Spin-polarized electrons in the n = 1 Landau level at ν = 1/7 with Rytova–Keldysh repulsion: bounds in the thermodynamic limit

Spin-polarized electrons are restricted to the n = 1 Landau level of the infinite plane, at filling ν = 1/7. In units of the magnetic length ℓ and e²/ℓ, the potential's Fourier transform is 2πf(q)/q with f = 1/(1 + 5 q), the level's form factor is F(q) exp(−q²/4) with F = 1 − (1/2) q², and a uniform background cancels the q = 0 term. Bound e, the least energy per particle of a translation-invariant state.

Bounds are rounded outwards (lower ones down, upper ones up). Gaps come from the printed numbers.

A full level has the exchange energy −X, with X = ½∫ f F² exp(−q²/2) dq ≈ 0.149325 (rounded up), and uniform Hartree–Fock has e₀ = −νX ≈ −0.02133. Fourier components b_G of the local filling add Σ b_G² U(G)/(2ν), where U is the direct minus the exchange potential. These periodic states (the crystals are triangular), averaged over translations, bound e from above. Each shows its first shells with |b_G| > 0.002, with U at the unrounded G, and r collects the other shells and the rounding.
Stripes of wave number 1, G ≈ 1.00, 2.00, 3.00: e₀ + (7/2)·[2·0.138²·(−0.243) + 2·0.124²·(−0.236) + 2·0.103²·(−0.212) + r] ≤ −0.107, with r ≈ −0.0037.
Electron crystal, G ≈ 1.02, 1.76, 2.04: e₀ + (7/2)·[6·0.110²·(−0.246) + 6·0.066²·(−0.243) + 6·0.051²·(−0.235) + r] ≤ −0.12500, with r ≈ −0.001744.
Two-electron bubbles, G ≈ 0.72, 1.25, 1.44: e₀ + (7/2)·[6·0.109²·(−0.152) + 6·0.059²·(−0.257) + 6·0.041²·(−0.254) + r] ≤ −0.101, with r ≈ −0.004.
Three-electron bubbles, G ≈ 0.59, 1.02, 1.18: e₀ + (7/2)·[6·0.109²·(−0.037) + 6·0.058²·(−0.246) + 6·0.039²·(−0.256) + r] ≤ −0.071, with r ≈ −0.0045.

The pair projector on relative angular momentum m has the Fourier transform 4π L_m(q²) exp(−q²/2), with Laguerre's L_m. A positive-definite interaction costs at least its Hartree energy less its self-energy, which for that projector is ν − (−1)^m per particle. Pairs with even m don't occur, so their energies can be changed freely, and the others can be lowered. So add any pair energies w_m with w_m ≤ 0 for odd m and P(q) = f F² + 2q Σ w_m L_m(q²) ≥ 0 for q ≥ 0. Then e ≥ −X − (6/7) Σ_even w_m + (8/7) Σ_odd w_m.
With w₀, …, w₄ = −0.022, −0.011, −0.012, −0.004, 0, Σ w_m L_m(x) = −0.049 + 0.047 x − 0.024 x²/2! + 0.004 x³/3!, at x = q². An exact root count shows P ≥ 0, with local minima of 0.00078 at q ≈ 1.24 and 0.019 at q ≈ 2.68. So e ≥ −0.149325 + (−6/7)·(−0.034) + (8/7)·(−0.015) ≥ −0.13733.
With w₀, …, w₆ = −0.0387, −0.0213, −0.0203, −0.0096, −0.0039, −0.0014, 0, Σ w_m L_m(x) = −0.0952 + 0.1133 x − 0.0865 x²/2! + 0.0392 x³/3! − 0.0109 x⁴/4! + 0.0014 x⁵/5!, at x = q². An exact root count shows P ≥ 0, with local minima of 0.00017 at q ≈ 1.12, 0.0028 at q ≈ 2.24 and 0.021 at q ≈ 3.61. So e ≥ −0.149325 + (−6/7)·(−0.0629) + (8/7)·(−0.0323) ≥ −0.13233.

The table gives nearly the best such bound, with w_m to six places, as more m are used, so its rows are separate certificates that can beat the more coarsely rounded working above. It also describes the dual optimum (uncertified): the rings where P = 0, which carry all its structure factor, and its pairs per particle in each channel, which would be 2/7 without correlations.
m ≤ | e ≥ | gap | first rings, q | pairs, m = 1, 3, … | time
0 | −0.14933 | 23% | – | – | 40 ms
2 | −0.14933 | 23% | – | – | 0.1 s
4 | −0.13668 | 11% | 1.24, 2.69 | 0, 0 | 0.3 s
6 | −0.13213 | 6.9% | 1.12, 2.26, 3.62 | 0, 0, 0 | 0.4 s
8 | −0.13030 | 5.1% | 1.06, 2.04, 3.13 | 0, 0, 0, 0 | 0.3 s
12 | −0.12953 | 4.4% | 1.02, 1.89, 2.78 | 0, 0, 0, 0 | 0.3 s
20 | −0.12952 | 4.4% | 1.02, 1.88, 2.72 | 0, 0, 0, 0 | 0.6 s
32 | −0.12944 | 4.3% | 1.02, 1.78, 2.11 | 0, 0, 0, 0 | 1 s
So −0.12944 ≤ e ≤ −0.12500, with the lower bound from the row m ≤ 32, whose own certificate isn't printed. Gaps are shares of e₀ − (−0.12500) = 0.10367, and include the trial state's error.

Other fillings, with m ≤ 20:
ν | e ≥ | e ≤ | best state tried
1/6 | −0.13288 | −0.12745 | electron crystal
1/4 | −0.13944 | −0.13121 | electron crystal
1/3 | −0.14167 | −0.13208 | electron crystal
2/5 | −0.14286 | −0.13356 | two-electron bubbles
1/2 | −0.14446 | −0.13549 | two-electron bubbles